Moment hierarchy for the mixed-spin (1, 5/2) Heisenberg model on a modulated face-centred cubic lattice, J = (−1, −0.3, 0.3, 1)

Spins 1 (A sites) and 5/2 (B sites) sit on an infinite face-centred cubic lattice with a periodic pattern of couplings. Its 3D cell has two sites (A, B), and B(−1,0,0) is B shifted by (−1,0,0) cells. Each cell's twelve bonds form four symmetry classes:
class 1, J₁ = −1: A–B, A–B(−1,0,0), A–B(0,−1,0), A–B(−1,−1,0) (making sheets)
class 2, J₂ = −0.3: A–A(1,0,0), A–A(0,1,0) (making sheets)
class 3, J₃ = 0.3: A–B(0,0,−1), A–B(−1,0,−1), A–B(0,−1,−1), A–B(−1,−1,−1) (making sheets)
class 4, J₄ = 1: B–B(1,0,0), B–B(0,1,0) (making sheets)
H = Σ J Sᵢ·Sⱼ counts each bond once, with ħ = 1. Bound the ground-state energy per site, e.

Bounds and proved ranges are rounded outwards (lower ends down, upper ends up), and a tiny safety margin can shift even round values. Gaps and percentages come from the printed numbers.

Let c₁, c₂, c₃, c₄ be the means of ⟨S·S⟩ over each class. Then e = −2c₁ − 0.3 c₂ + 0.6 c₃ + c₄. Adding angular momenta shows −c₁ ≥ −5/2 on a bond, −c₂ ≥ −1 on a bond, 4c₄ ≥ −55/2 on a four-arm star (B, B(1,0,0), B(−1,0,0), B(0,1,0), B(0,−1,0)) and c₂ + 4c₃ + c₄ ≥ −43/4 on a tetrahedron (A, A(0,1,0), B(0,0,−1), B(−1,0,−1)). Multiplying by 2, 0.45, 0.2125 and 0.15 and summing gives e ≥ −12.9063.

Any state bounds e from above. These repeat a unit along the given cell vectors, perhaps with commuting or disjoint gates on top, so that interval arithmetic can evaluate them on the infinite lattice.
optimized unit | repeated by | e ≤
eight unentangled spins | (1,1,0) (1,−1,0) (0,0,2) | −7.395 + 10⁻⁶
eight spins with 48 commuting gates exp(−iθSᶻSᶻ), one a bond, in local axes | (1,1,0) (1,−1,0) (0,0,2) | −7.7042
two 4-site clusters | (1,1,0) (1,−1,0) (0,0,2) | −7.4838
two 4-site clusters joined by four 2-site gates | (1,1,0) (1,−1,0) (0,0,2) | −7.5577

The matrix ⟨P†Q⟩ over any list of operators is positive semidefinite in every state. A ground state averaged over symmetries keeps its energy, so entries can be equated under translations and 8 point operations, and many vanish or coincide by spin symmetries and time reversal. Optimizing over the remaining entries, or moments, is a semidefinite program, whose dual certificate is verified in interval arithmetic. Lists are centred on A and B, with 1 included, and reach is the sum of an operator's sites' distances from the centre, in bonds. For example, with A, B, A(1,0,0) as sites 0 to 2, the matrix's real part, summed over components, includes
P \ Q | S₀ | S₁ | S₂ | iS₀×S₁ | iS₀×S₂
S₀ | 2 | c₁ | c₂ | −c₁ | −c₂
S₁ | c₁ | 35/4 | c₁ | c₁ | 0
S₂ | c₂ | c₁ | 2 | 0 | c₂
iS₀×S₁ | −c₁ | c₁ | 0 | 35/2 − c₁ − ⟨(S₀·S₁)²⟩ | 2c₁ − Re⟨(S₀·S₁)(S₀·S₂)⟩
iS₀×S₂ | −c₂ | 0 | c₂ | 2c₁ − Re⟨(S₀·S₁)(S₀·S₂)⟩ | 4 − c₂ − ⟨(S₀·S₂)²⟩

rung | operators added (how many at each centre) | moments | e ≥ | relative gap to −7.7042 | uncertified c₁, c₂, c₃, c₄ | seconds
1 | Sᵢ to reach 1 (13+13) | 16 | −11.0401 | 43% | 1.30, 2.00, −1.30, −7.06 | <0.1
2 | Sᵢ to reach 3 (147+147) | 170 | −11.0401 | 43% | 1.30, 2.00, −1.30, −7.06 | 0.3
3 | Sᵢ·Sⱼ on bonds to reach 2 (36+36) | 294 | −11.0401 | 43% | 1.30, 2.00, −1.30, −7.06 | 0.4
4 | Sᵢ×Sⱼ on bonds to reach 3 (120+120) | 1208 | −8.0410 | 4.4% | 0.74, 0.97, −0.72, −5.85 | 3
5 | rank-2 SᵢSⱼ on bonds to reach 2 (36+36) | 1208 | −8.0410 | 4.4% | 0.74, 0.97, −0.72, −5.85 | 3
6 | Sᵢ·Sⱼ on bonds to reach 5 (444+444); Sᵢ×Sⱼ on bonds to reach 4 (216+216); rank-2 SᵢSⱼ on bonds to reach 4 (216+216) | 4136 | −8.0409 | 4.4% | 0.74, 0.97, −0.72, −5.85 | 58
Rank 2 is the symmetric traceless part of the tensor product. The levels of a bond require −c₂ ≥ −1, but rungs 1, 2 and 3 have −2.00, −2.00 and −2.00. Rung 4 has −0.97. Here and below, a list inherits the bound of any list that it contains, where that is higher than its own solve gave.

Starting from rung 5's −8.0410, each group of operators is either dropped or extended by one shell, and the extensions' gains were used to choose rung 6:
operators | e ≥ if dropped | next reach (how many) | moments | e ≥ if extended
Sᵢ | −9.9918 | not run | – | –
Sᵢ·Sⱼ on bonds | −9.6801 | 3 (120+120) | 1588 | −8.0410
Sᵢ×Sⱼ on bonds | −11.0401 | 4 (216+216) | 2126 | −8.0410
rank-2 SᵢSⱼ on bonds | −8.0410 | 3 (120+120) | 1588 | −8.0410
Dropping Sᵢ×Sⱼ on bonds costs most, 2.9991 or 890% of that rung's gap.

Rung 6 raises the −12.9063 worked out above to −8.0409, with a separate certificate that isn't printed. So −8.0409 ≤ e ≤ −7.7042, which is 0.3092 to 0.6459 below the unentangled state's −7.395. Minimizing and maximizing a mean under rung 5 and e ≤ −7.7042 bounds it too.
symmetry-averaged mean | rung 6, uncertified | best trial state | proved range
c₁ | 0.736 | 0.628 | 0.313 to 1.130
c₂ | 0.972 | 0.994 | ≥ 0.352
c₃ | −0.718 | −0.637 | not run
c₄ | −5.846 | −5.767 | −6.594 to −4.476
S·S on A–A(0,0,1) (2 steps) | −1.156 | not run | −1.798 to 0.277
S·S on A–A(1,1,0) (2 steps) | 0.992 | not run | ≥ −0.036
S·S on A–B(0,0,1) (3 steps) | −0.724 | not run | −1.271 to 0.553 (valid, but the solve stopped short)
S·S on A–B(1,1,0) (3 steps) | 0.685 | not run | not run

At other values of J₂, rung 5 and a state with commuting gates, its repeating unit and angles chosen afresh for each row, give these bounds, beside the rung's uncertified means:
J₂ | e ≥ | e ≤ | relative gap | c₁ | c₂ | c₃ | c₄ | S·S on A–A(0,0,1)
−0.9 | −8.6296 | −8.3013 | 4.0% | 0.73 | 0.99 | −0.71 | −5.85 | −1.11
−0.7 | −8.4326 | −8.1002 | 4.1% | 0.73 | 0.98 | −0.71 | −5.85 | −1.12
−0.5 | −8.2363 | −7.9011 | 4.2% | 0.74 | 0.98 | −0.71 | −5.85 | −1.14
−0.1 | −7.8479 | −7.5033 | 4.6% | 0.74 | 0.96 | −0.72 | −5.84 | −1.19
0.1 | −7.6588 | −7.3047 | 4.8% | 0.73 | 0.92 | −0.73 | −5.85 | −1.24
0.5 | −7.5373 | −7.2021 | 4.7% | 0.23 | −0.90 | −0.21 | −6.50 | −0.46